Bounds on the spread of a π₁ hole in 2-fluorophenol

2-Fluorophenol, C₆H₅FO, is the planar ring C(OH)–C(F)–CH–CH–CH–CH, numbered 1 to 6 in that order, with O7 on C1 and F8 on C2. The ring atoms lie on a circle in the yz plane, with z pointing from its centre to C1 and numbers increasing from +z towards +y, and outside bonds are radial (120° angles within substituents, O–H turned towards the next ring atom). It has C1–C2 = 1.40, C2–C3 = 1.39, C3–C4 = 1.40, C4–C5 = 1.40, C5–C6 = 1.40, C6–C1 = 1.40, C1–O7 = 1.35, C2–F8 = 1.35, O–H = 0.97 and C–H = 1.09 Å. Ĥ is the Coulomb Hamiltonian of 10 π electrons (48 more are frozen) in 8 orbitals: π₁² π₂² π₃² π₄² π₅² of Hartree–Fock (RHF) in cc-pVDZ, and the 3 virtual π combinations closest to the STO-3G space. Its rounded integrals define a finite-basis problem, not the continuum one. Energies are in eV, with totals counted from E(RHF) = −404.436 Eh. The Fock levels are π₁ −19.06 (83% on F8), π₂ −16.08 (63% on O7), π₃ −13.23 (21% on C4), π₄ −9.41, π₅ −8.68 (30% on C4), π₆ 6.11 (27% on C3), π₇ 6.37 (34% on C1) and π₈ 12.33. Percentages are uncertified weights of orbitals on atoms and, below, of vectors in excitations i → a of the RHF determinant (only the largest are listed).

ψ is the lowest of 1176 ¹A′ states (in Cs). An electron is suddenly removed from π₁. Bound the probability F(t) that the ion is left less than t above ψ, from k Lanczos steps on the normalized hole state. Their diagonal and off-diagonal elements a_k and b_k are fixed by its first 2k energy moments (ψ comes from an untimed, verified diagonalization). Bounds are rounded outwards. Widths are taken from the printed bounds; other table entries, intermediate steps and diagnostics use unrounded values.

The π₁ spin orbital has occupation 0.9986, and its hole spreads over 2352 ²A″ states with mean a₁ = 19.071, against Koopmans' 19.06. The variance, b₁² = 3.702², is 21% π₁ π₅ → π₆, 14% π₁ π₄ → π₇ and 11% π₁ π₄ → π₆. By Cantelli, F(15) ≤ 3.702²/(3.702² + 4.071²) ≈ 0.453 and F(27) ≥ 7.929²/(3.702² + 7.929²) > 0.820.

With a₂ = 38.855 and b₂ = 11.692, the orthonormal polynomials at t = 21 are p₁ = 1.929/3.702 = 0.5211 and p₂ = (−17.855×0.5211 − 3.702)/11.692 = −1.1124. So a line at 21 can hold at most 1/(1 + 0.5211² + 1.1124²) ≈ 0.399. It does so when the Lanczos matrix is extended to 3×3 with the diagonal element 21 − 11.692×0.5211/(−1.1124) ≈ 26.5, which gives the rounded weights 0.5879 at 17.1, 0.3986 at 21 and 0.0135 at 46.3. By the Chebyshev–Markov–Stieltjes inequalities, its weight below t, without and with that line, encloses the true one: F(21) is in [0.587, 0.987]. No gap is needed.

The chain goes on with (a, b) = (42.7, 9.2), (41.8, 20.3), …, and 32 steps take 240 ms. The table bounds F(t), and its last row the most that any cell of a fine partition of the energy axis can hold:
t | k = 1 | k = 2 | k = 4 | k = 8 | k = 16 | k = 32
15 | [0, 0.453] | [0, 0.169] | [0, 0.021] | [0, 0.014] | [0, 0.007] | [0, 0.004]
17 | [0, 0.762] | [0, 0.543] | [0, 0.192] | [0, 0.140] | [0, 0.105] | [0.001, 0.055]
18 | [0, 0.923] | [0, 0.891] | [0, 0.861] | [0, 0.832] | [0.003, 0.790] | [0.027, 0.685]
19 | [0, 1] | [0.057, 0.983] | [0.482, 0.945] | [0.593, 0.938] | [0.659, 0.934] | [0.752, 0.930]
20 | [0.059, 1] | [0.353, 0.986] | [0.757, 0.949] | [0.816, 0.941] | [0.854, 0.937] | [0.904, 0.931]
21 | [0.213, 1] | [0.587, 0.987] | [0.835, 0.953] | [0.871, 0.944] | [0.898, 0.939] | [0.920, 0.933]
23 | [0.529, 1] | [0.796, 0.989] | [0.885, 0.963] | [0.904, 0.953] | [0.922, 0.942] | [0.927, 0.938]
27 | [0.820, 1] | [0.907, 0.993] | [0.916, 0.988] | [0.926, 0.976] | [0.933, 0.965] | [0.937, 0.953]
any one line | ≤ 1 | ≤ 0.98 | ≤ 0.94 | ≤ 0.93 | ≤ 0.89 | ≤ 0.73

Diagonalization (uncertified) finds the main lines 0.050 at 17.51 (37% π₄ π₅ → π₇), 0.28 at 17.71 (26% π₁ hole), 0.53 at 18.45 (49% π₁ hole) and 0.037 at 18.61 (27% π₃ π₅ → π₇). The widest interval left, at t = 18, is 0.29 eV from the line at 17.71. By k = 32, at least 27% of the π₁ hole is provably outside its strongest line.

For each hole, the same bounds on F at a window's two ends bound the weight in it:
hole | occupation | a₁ | b₁ | k | heaviest Ritz line | window | weight in it
π₁ | 0.999 | 19.07 | 3.70 | 32 | 0.557 at 18.52 | 17 to 21 | [0.865, 0.931]
π₂ | 0.996 | 16.08 | 3.71 | 32 | 0.816 at 14.85 | 13 to 17 | [0.830, 0.884]
π₃ | 0.985 | 13.52 | 3.15 | 32 | 0.777 at 12.10 | 10 to 14 | [0.776, 0.778]
π₄ | 0.962 | 10.12 | 3.05 | 32 | 0.938 at 9.39 | 7 to 11 | [0.937, 0.939]
π₅ | 0.963 | 9.34 | 3.16 | 32 | 0.950 at 8.67 | 7 to 11 | [0.949, 0.950]